An exciton in a square quantum well in a magnetic field

An electron and a hole with m_h/m_e = 1 lie between hard walls at z = 0 and 0.25. With p their relative momentum in the plane and r their distance, H = ½(p + A)² − 0.25∂²/∂z_e² − 0.25∂²/∂z_h² − 1/r, and A = 2.5(−y, x), in effective atomic units. In the continuum, enclose E, the lowest level with L_z = 0 that is even about the midplane, measured from 8π² + 2.5.

Bounds are rounded outwards (lower ones down, upper ones up), with the costs Δ rounded down, and θ and the lowest K up. Percentages come from the printed bounds, and the one after “at most” is rounded up.

With ρ the distance in the plane, 1/r ≤ 1/ρ, and dropping the diamagnetic term gives the two-dimensional level n = 1/2, E ≥ −2 − 2.5, the last term being B(L_z − 1)/2.

Subband n is sin(nπz/0.25). The next six pairs of electron and hole subbands of even parity, (2, 2), (1, 3), (3, 1), (3, 3), (2, 4) and (4, 2), cost 3, 4, 4, 8, 9 and 9 times 8π² more than the lowest, or at least Δ = 236, 315, 315, 631, 710 and 710. Hydrogen's ground state and the diamagnetic inequality give ⟨1/r⟩ ≤ √(2⟨K⟩) for the whole kinetic energy K. The ratio of that bound to K's excess over the threshold falls as K grows. So in the higher subbands it is greatest at their lowest K, about 319, where it's √638/236 ≤ θ = 0.11. So 0.89Δ is left after the attraction. Let V(ρ) be the elements of 1/r from the lowest subband, with V₁ the diagonal one. Keeping that subband alone, the planar well of depth V₁ bounds E from above. Completing a square with each higher subband's remaining cost gives the deeper well W = V₁ + ΣV²/(0.89Δ), which bounds it from below. The table shows three of the V. Its W sums five, unrounded, and charges the rest of the variance to the sixth Δ.
ρ | 1/ρ | V₁ | V to (2, 2) | V to (1, 3) | V to (3, 1) | variance of 1/r | W | 1.01/ρ − 0.35 + 3.125ρ²
0.01 | 100 | 32.1 | 13 | −6.7 | −6.7 | 650 | 33.8 | 101
0.02 | 50.0 | 24.1 | 7.9 | −4.2 | −4.2 | 180 | 24.7 | 50.2
0.03 | 33.3 | 19.7 | 5.4 | −2.9 | −2.9 | 69 | 19.9 | 33.3
0.05 | 20.0 | 14.5 | 2.9 | −1.6 | −1.6 | 17 | 14.6 | 19.9
0.08 | 12.5 | 10.4 | 1.4 | −0.78 | −0.78 | 3.5 | 10.4 | 12.3
0.1 | 10.0 | 8.75 | 0.92 | −0.52 | −0.52 | 1.5 | 8.75 | 9.78
0.2 | 5.00 | 4.78 | 0.19 | −0.11 | −0.11 | 0.062 | 4.79 | 4.83
0.4 | 2.50 | 2.47 | 0.029 | −0.017 | −0.017 | 0.0015 | 2.47 | 2.68
0.6 | 1.67 | 1.66 | 0.0090 | −0.0053 | −0.0053 | 1.4e-4 | 1.66 | 2.46
1 | 1.00 | 0.998 | 0.0020 | −0.0012 | −0.0012 | 6.9e-6 | 0.998 | 3.79
The last column is proved to exceed W, so E ≥ −2.5 + 0.35 − 1.01²/(2·0.5²) ≥ −4.20. The mean squared separation along z is 0.0625·(1/6 − 1/π²) ≈ 0.00408, so far out V₁ ≈ 1/ρ − 0.00204/ρ³.

Fine staircases put V₁'s level between −3.0714 and −3.0665, so E ≤ −3.0665. All the V² add up to the variance of 1/r in the lowest subband, so W's sum can stop after a few terms, with the remainder charged to the next Δ:
terms | next Δ | lower | gap/binding | seconds
0 | 236 | −3.0859 | 0.63% | 0.4
1 | 315 | −3.0832 | 0.54% | 0.4
2 | 315 | −3.0832 | 0.54% | 0.4
3 | 631 | −3.0802 | 0.45% | 0.4
5 | 710 | −3.0799 | 0.44% | 0.5
So one subband misses at most 0.44% of the binding energy, which is taken at the upper bound. The staircases' own error is 37% of the last gap.

The one-subband state has ⟨ρ⟩ ≈ 0.416 and ⟨V₁⟩ ≈ 3.62, and ⟨V²⟩/Δ is 0.84/236 ≈ 0.0036 for (2, 2), 0.24/315 ≈ 7.6e-4 for (1, 3), 0.24/315 ≈ 7.6e-4 for (3, 1), 0.34/631 ≈ 5.4e-4 for (3, 3) and 0.083/710 ≈ 1.2e-4 for (2, 4) (uncertified).

Scaling the width, with each E measured from its own subband:
width | θ | lower | upper | gap/binding
0.075 | 0.032 | −3.46506 | −3.46175 | 0.096%
0.15 | 0.064 | −3.27548 | −3.26861 | 0.21%
0.2 | 0.086 | −3.17133 | −3.16149 | 0.31%
0.25 | 0.11 | −3.0799 | −3.0665 | 0.44%
0.3 | 0.13 | −2.9984 | −2.9811 | 0.58%